Closed-form bounds for a C₂₀H₁₂ hydrocarbon with one square and four hexagons in the Hubbard model

The molecule is C₂₀H₁₂, with the SMILES C1=Cc2c1c1ccccc1c1c2ccc2ccccc21. Its 20 carbons, numbered in that order, have one π orbital each, and the 24 bonds are 1–2–…–20, 1–4, 3–12, 5–10, 11–20 and 15–20. The Hamiltonian is H = −t Σ hᵢⱼ + U Σ nᵢ↑nᵢ↓, where hᵢⱼ = Σσ (c†ᵢσ cⱼσ + h.c.) hops along a bond. Here t = 1 and U = 4, so energies are in units of t.

We bracket E₀, the lowest energy of this finite lattice model with 20 π electrons, from the bond graph and its spectrum. Working figures are rounded, while bounds come from interval arithmetic.

Bounds are rounded outwards (lower ones down, upper ones up), and working figures to the nearest. Gaps and percentages come from the printed bounds.

The graph is bipartite, with the 10 atoms 1, 3, 5, 7, 9, 11, 13, 15, 17 and 19 on one sublattice and 10 on the other, so by Lieb's theorem the ground state has spin 0. Its adjacency matrix A has no zero eigenvalues, and the eigenvalues are ±x, where y = x² solves y¹⁰ − 24y⁹ + 238y⁸ − … + 4 = 0. So x = 2.5971, 2.2172, 1.9623, 1.6572, 1.4142, 1.1619, 1 (twice), 0.6172 and 0.1053. Dropping the repulsion gives E₀ ≥ −2Σx ≥ −27.465.

At half filling the repulsion equals 2Σ(nᵢ − 1)². Give each atom all of its repulsion and half of each hop. Its d neighbours act as one orbital with hopping √d/2, so that star's lowest energy is 1 − √(1 + d). With 12 of degree 2 and eight of degree 3, E₀ ≥ −12×0.7321 − 8×1.0000 = −16.7852.

Langer and Mattis's bound splits H − 20 by spin, into two copies of Tσ + Σsᵢ(nᵢσ − ½), where Tσ is one spin's hopping and sᵢ = 2nᵢ,−σ − 1 = ±1 is conserved. With s the diagonal matrix of those signs, each is at least −½tr√(A² + 1 − (As + sA)). Changing sign on one sublattice reverses only the last term, so by concavity it can be dropped:
E₀ ≥ 20 − tr√(A² + 1) ≈ 20 − 2(2.7830 + 2.4323 + 2.2024 + 1.9355 + 1.7320 + 1.5330 + 2×1.4142 + 1.1751 + 1.0055) = −15.2544, and the certified bound is E₀ ≥ −15.255.

Counting closed walks avoids the eigenvalues. From tr A² = 48, Jensen's inequality gives E₀ ≥ 20 − 20√(12/5 + 1) ≥ −16.879. The graph has 24 bonds, 36 two-bond paths, 56 three-bond paths, eight three-armed stars, one 4-cycle, two tailed 4-cycles and four 6-cycles, so tr A⁴ = 2×24 + 4×36 + 8×1 = 200 and tr A⁶ = 2×24 + 12×36 + 6×56 + 12×8 + 48×1 + 12×2 + 12×4 = 1032. The Gauss rule with these moments of y = x² has nodes at the roots of 53y² − 345y + 298, 1.0252 and 5.4842, with weights 13.8337 and 6.1663. It can only overestimate √(y + 1), whose fourth derivative is negative, so E₀ ≥ −15.389, which recovers 92% of the 1.624 that Jensen lost.

For upper bounds, let the two spins fill the negative levels of −A with opposite staggered potentials ±Δ. At Δ = 1.5, with ω = √(x² + Δ²), each eigenvalue ±x contributes −x²/ω to the hopping energy and Δ/ω to the total staggered moment.

x | eigenvalues | ω | x²/ω | Δ/ω
2.5971 | 2 | 2.9992 | 2.2489 | 0.5001
2.2172 | 2 | 2.6769 | 1.8364 | 0.5603
1.9623 | 2 | 2.4699 | 1.5590 | 0.6073
1.6572 | 2 | 2.2352 | 1.2287 | 0.6711
1.4142 | 2 | 2.0615 | 0.9701 | 0.7276
1.1619 | 2 | 1.8974 | 0.7115 | 0.7906
1.0000 | 4 | 1.8028 | 0.5547 | 0.8320
0.6172 | 2 | 1.6220 | 0.2349 | 0.9248
0.1053 | 2 | 1.5037 | 0.0074 | 0.9975

The hopping energy is −19.8126, and the moment per atom is m = 0.74433. Each atom's double occupancy is (1 − mᵢ²)/4, and uneven moments only lower the total, so this spin-density wave's repulsion is at most 20(1 − m²) ≈ 8.9195, and E₀ ≤ −10.893. A self-consistent unrestricted determinant reaches −10.923, with |n↑ − n↓| = 0.81 (1, 2), 0.77 (6, 13, 14, 16), 0.76 (7, 8, 9, 17, 18, 19), 0.72 (3, 4), 0.68 (10, 11, 12) and 0.67 (5, 15, 20) on the atoms in brackets.

A product of singlets puts the six-electron ground state on the hexagons {3, 4, 5, 10, 11, 12} and {15, 16, 17, 18, 19, 20} (at most −3.6687 each) and the two-electron one on 1–2, 6–7, 8–9 and 13–14 (2 − √8 = −0.8284 each). The other eight bonds average to zero, so E₀ ≤ −10.651.

With the unrestricted determinant, −15.255 ≤ E₀ ≤ −10.923, a gap of 40% of that state's binding energy from separate atoms. The ground state is also a trial state at any other U′, with energy E₀ + (U′ − 4)D, where D = Σ⟨nᵢ↑nᵢ↓⟩. Langer and Mattis's bound is −25.193 at U′ = 0.5 and −6.791 at U′ = 13, so (−6.791 + 10.923)/9 ≤ D ≤ (−10.923 + 25.193)/3.5. The mean double occupancy D/20 therefore lies between 0.022 and 0.204.